A Delsarte–Yudin test of an eigenspace embedding of the Taylor graph of Conway's group Co3 as a ground state of 1/(r² + 2) on S²²

N = 552 classical particles lie on the unit sphere in ℝ²³, and r is the chord between two. The energy E sums 1/(r² + 2) over all 152076 pairs, and E₀ is its minimum. The candidate is the vertices of the Taylor graph of Conway's group Co3, which is distance-regular with intersection array {275, 112, 1; 1, 112, 275}, projected on the eigenspace 55 of its adjacency matrix and normalized.

Bounds are rounded outwards (lower ones down, upper ones up).

A vertex has 275, 275, 1 others at graph distances 1, 2, 3. The eigenvalue equation for the inner products t_i at distance i reads 275t₁ = 55, 1 + 162t₁ + 112t₂ = 55t₁, 112t₁ + 162t₂ + t₃ = 55t₂, so they are 1/5, −1/5, −1. Their squares sum to 24 over all vertices, which confirms the dimension 552/24 = 23.

With t = x·y = 1 − r²/2, a pair has f(t) = 1/(4 − 2t). The zonal polynomials of S²² are P₁ = t, P₂ = (23t² − 1)/22, P₃ = (25t³ − 3t)/22, P₄ = (225t⁴ − 50t² + 1)/176, P₅ = (261t⁵ − 90t³ + 5t)/176, P₆ = (8091t⁶ − 3915t⁴ + 405t² − 5)/4576, … Decimals are calculated from unrounded values, and then rounded.
t | partners n | f | P₂ | P₃ | P₄ | P₅
−1 | 1 | 1/6 | 1 | −1 | 1 | −1
−1/5 | 275 | 5/22 | −1/275 | 1/55 | −1/275 | −71/34375
1/5 | 275 | 5/18 | −1/275 | −1/55 | −1/275 | 71/34375
So E/N = ½ Σ n f = 2503/36. The candidate's structure factors S_k = 1 + Σ n P_k are S₁ = 0, S₂ = 0, S₃ = 0, S₄ = 0, S₅ = 0, S₆ = 21576/8125, so it's a 5-design. Any configuration's S_k are sums of squares, and for h = Σ c_k P_k,
2E/N = 552c₀ − h(1) + Σ n (f − h) + Σ_(k≥1) c_k S_k.
A bound needs h ≤ f and c₁, c₂, … ≥ 0.

Equality needs h to touch f at each of the candidate's values of t, tangentially except at −1. That takes degree 4, which the design's strength covers. The divided differences of f at −1, −1/5, −1/5, 1/5, 1/5 are
order 0: 1/6, 5/22, 5/22, 5/18, 5/18
order 1: 5/66, 25/242, 25/198, 25/162
order 2: 25/726, 125/2178, 125/1782
order 3: 125/6534, 625/19602
order 4: 625/58806
Newton's products expand as
t + 1 = 1 + P₁
(t + 1)(t + 1/5) = 28/115 + (6/5) P₁ + (22/23) P₂
(t + 1)(t + 1/5)² = 58/575 + (14/25) P₁ + (154/115) P₂ + (22/25) P₃
(t + 1)(t + 1/5)²(t − 1/5) = 12/2875 + (12/125) P₁ + (1892/5175) P₂ + (132/125) P₃ + (176/225) P₄
So h = 56983/225423 + (2525/19602) P₁ + (34550/553311) P₂ + (25/891) P₃ + (200/24057) P₄. The slack f − h = (625/58806)(t + 1)(t + 1/5)²(t − 1/5)²/(2 − t) is nonnegative on [−1, 1).

Hence E₀/N ≥ (552c₀ − h(1))/2 = (552 × 56983/225423 − 3139/6534)/2. Both slack sums vanish exactly on the candidate, so it is a ground state, and 69.527777 ≤ E₀/N ≤ 69.527778. Newton's products have no negative coefficient on P₁, P₂, …, so the proof works for every f with nonnegative derivatives: the candidate is universally optimal in Cohn and Kumar's sense.

Lower degrees give 68.81 (degree 1, contacts at −0.002), 69.30 (degree 2, contacts at −1, 0.04) and 69.5231 (degree 3, contacts at −0.226, 0.184).